Bounds on the magnetization curve of the spin-1/2 Heisenberg antiferromagnet on the stacked Union Jack lattice, J = (1, 1, 1, 1)

Spins 1/2 sit on the infinite stacked Union Jack lattice (identical layers directly above each other). Its 3D cell has two sites (A, B), and A(1,0,0) is A shifted by (1,0,0) cells. Each cell's eight bonds form four symmetry classes:
class 1, J₁ = 1: A–A(1,0,0), A–A(0,1,0) (in a layer, making sheets)
class 2, J₂ = 1: A–B, A–B(1,0,0), A–B(0,−1,0), A–B(1,−1,0) (in a layer, making sheets)
class 3, J₃ = 1: A–A(0,0,1) (between layers, making chains)
class 4, J₄ = 1: B–B(0,0,1) (between layers, making chains)
H = Σ J Sᵢ·Sⱼ − h Σ Sᶻᵢ counts each bond once, with ħ = 1. Bound the ground-state energy per site e at every h ≥ 0, and the field h* at which all spins become polarized.

Decimal bounds and ranges are rounded outwards (lower ends down, upper ends up). Gaps come from the rounded bounds.

Let c₁, c₂, c₃, c₄ be the mean of ⟨S·S⟩ over each class, and m that of ⟨Sᶻ⟩, which by site letter is m = (1/2)m(A) + (1/2)m(B). Then e = c₁ + 2c₂ + (1/2)c₃ + (1/2)c₄ − hm. A piece with total spin T has Tᶻ ≤ T, so any rising line under its levels, plotted against T, is an operator inequality in Tᶻ. Averaged over the piece's symmetry copies, it holds for these means in any state. S₁, S₂, … are a piece's spins as listed, and a sum of spins shares its letter with its quantum number.

The bond A–A(1,0,0) has levels −3/4, 1/4 at T = 0, 1, so c₁ ≥ max[−3/4, 2m(A) − 3/4].
The bond A–B likewise gives c₂ ≥ max[−3/4, m(A) + m(B) − 3/4].
The bond A–A(0,0,1) likewise gives c₃ ≥ max[−3/4, 2m(A) − 3/4].
The bond B–B(0,0,1) likewise gives c₄ ≥ max[−3/4, 2m(B) − 3/4].
(a) On the triangle {A, B, A(0,1,0)}, T = S₁+S₂+S₃ gives S₁·S₂ + S₁·S₃ + S₂·S₃ = (1/2)T(T+1) − 9/8. Its lowest level for each T is −3/4, 3/4 at T = 1/2, 3/2, and Tᶻ averages to 2m(A) + m(B). So
  c₁ + 2c₂ ≥ max[−3/4, 3m(A) + (3/2)m(B) − 3/2].
(b) On the 5-site piece {A, A(0,0,1), A(0,0,−1), B, A(−1,0,0)}, K = S₄+S₅, L = S₂+S₃+K and T = S₁+L give 2S₁·L + S₄·S₅ = T(T+1) − L(L+1) + (1/2)K(K+1) − 3/2. Its lowest level for each T is −11/4, −11/4, 9/4 at T = 1/2, 3/2, 5/2, and Tᶻ averages to 4m(A) + m(B). So
  2c₁ + 3c₂ + 4c₃ ≥ max[−11/4, 20m(A) + 5m(B) − 41/4].

Minimizing e under these, with c₁ ≤ 1/4, c₂ ≤ 1/4, c₃ ≤ 1/4, c₄ ≤ 1/4, |m(A)| ≤ 1/2 and |m(B)| ≤ 1/2, gives a broken line:
h | optimal c₁, c₂, c₃, c₄ | optimal m(A), m(B) | e ≥
0 to 2 | 1/4, −1/2, −7/16, −3/4 | 5/32, 0 | −43/32 − (5/64)h
2 to 17/4 | 1/12, −5/12, −5/12, −5/12 | 1/6, 1/6 | −7/6 − (1/6)h
17/4 to 19/4 | −1/4, −1/4, −3/8, 1/4 | 0, 1/2 | −13/16 − (1/4)h
19/4 to 8 | −7/52, −7/52, −27/52, 1/4 | 3/26, 1/2 | −7/13 − (4/13)h
above 8 | 1/4, 1/4, 1/4, 1/4 | 1/2, 1/2 | 1 − (1/2)h
As e is concave in h, and its slope is at least −1/2, only the corners need proof, each by a positive combination of the inequalities:
  h = 0: e = (1/16)(−c₁) + (1/2)c₄ + (13/16)(c₁ + 2c₂) + (1/8)(2c₁ + 3c₂ + 4c₃) ≥ −1/64 − 3/8 − 39/64 − 11/32 = −43/32
  h = 2: e = (1/2)(c₃ − 2m(A)) + (1/2)(c₄ − 2m(B)) + (c₁ + 2c₂) ≥ −3/8 − 3/8 − 3/4 = −3/2
  h = 17/4: e = (1/8)(c₂ − m(A) − m(B)) + (1/2)(c₄ − 2m(B)) + (1/12)(c₁ + 2c₂) + (1/3)(2c₁ + 4c₂ − 6m(A) − 3m(B)) + (1/8)(2c₁ + 3c₂ + 4c₃) ≥ −3/32 − 3/8 − 1/16 − 1 − 11/32 = −15/8
  h = 19/4: e = (1/8)(−m(B)) + (1/8)(c₂ − m(A) − m(B)) + (1/2)(c₄ − 2m(B)) + (3/8)(2c₁ + 4c₂ − 6m(A) − 3m(B)) + (1/8)(2c₁ + 3c₂ + 4c₃) ≥ −1/16 − 3/32 − 3/8 − 9/8 − 11/32 = −2
  h = 8: e = (3/2)(−m(B)) + (1/2)(c₃ − 2m(A)) + (1/2)(c₄ − 2m(B)) + (1/2)(2c₁ + 4c₂ − 6m(A) − 3m(B)) ≥ −3/4 − 3/8 − 3/8 − 3/2 = −3

Trial states give upper bounds. In the cone state the spins have azimuth 0° at A, 180° at B, advancing by 0°, 0° and 180° per cell along the axes, and one polar angle θ. So e ≤ −(1/2) sin²θ + cos²θ − (1/2)h cos θ, which is least at cos θ = (1/6)h, up to 1.
State 1 has all spins up: c₁ = 1/4, c₂ = 1/4, c₃ = 1/4, c₄ = 1/4 and m = 1/2, so e ≤ 1 − (1/2)h.

The pieces are added one at a time below. Gaps are relative to 0.500, the size of the trial energy at h = 0. The last column is what the inequalities allow once e is at most the trial energy, before that is rounded.
h | e ≥ from bonds | with (a) | with (b) | e ≤ | gap | m over its saturated value
0 | −3.000 | −1.500 | −1.344 | −0.500 (cone) | 169% | ≤ 0.63
2 | −3.000 | −1.500 | −1.500 | −0.666 (cone) | 167% | ≤ 0.78
4 | −3.000 | −2.000 | −1.834 | −1.166 (cone) | 134% | ≤ 0.92
6 | −3.000 | −2.500 | −2.385 | −2.000 (state 1) | 77% | 0.25 to 1.00

Above h = 8 the lower bound equals the polarized state's energy, so h* ≤ 8. The cone is lower than that state up to h = 6. Small tilts εu, with u = 1, 0 on A, B and reversed with each step along the first, second or third axis, do better. As Σ(uᵢ − uⱼ)² is 8, 4, 4 and 0 by class, they change a cell's energy by ε²/2 times hΣSᵢuᵢ² − ΣJSᵢSⱼ(uᵢ − uⱼ)² = (1/2)h − 4, which is negative for h < 8. So h* = 8 exactly.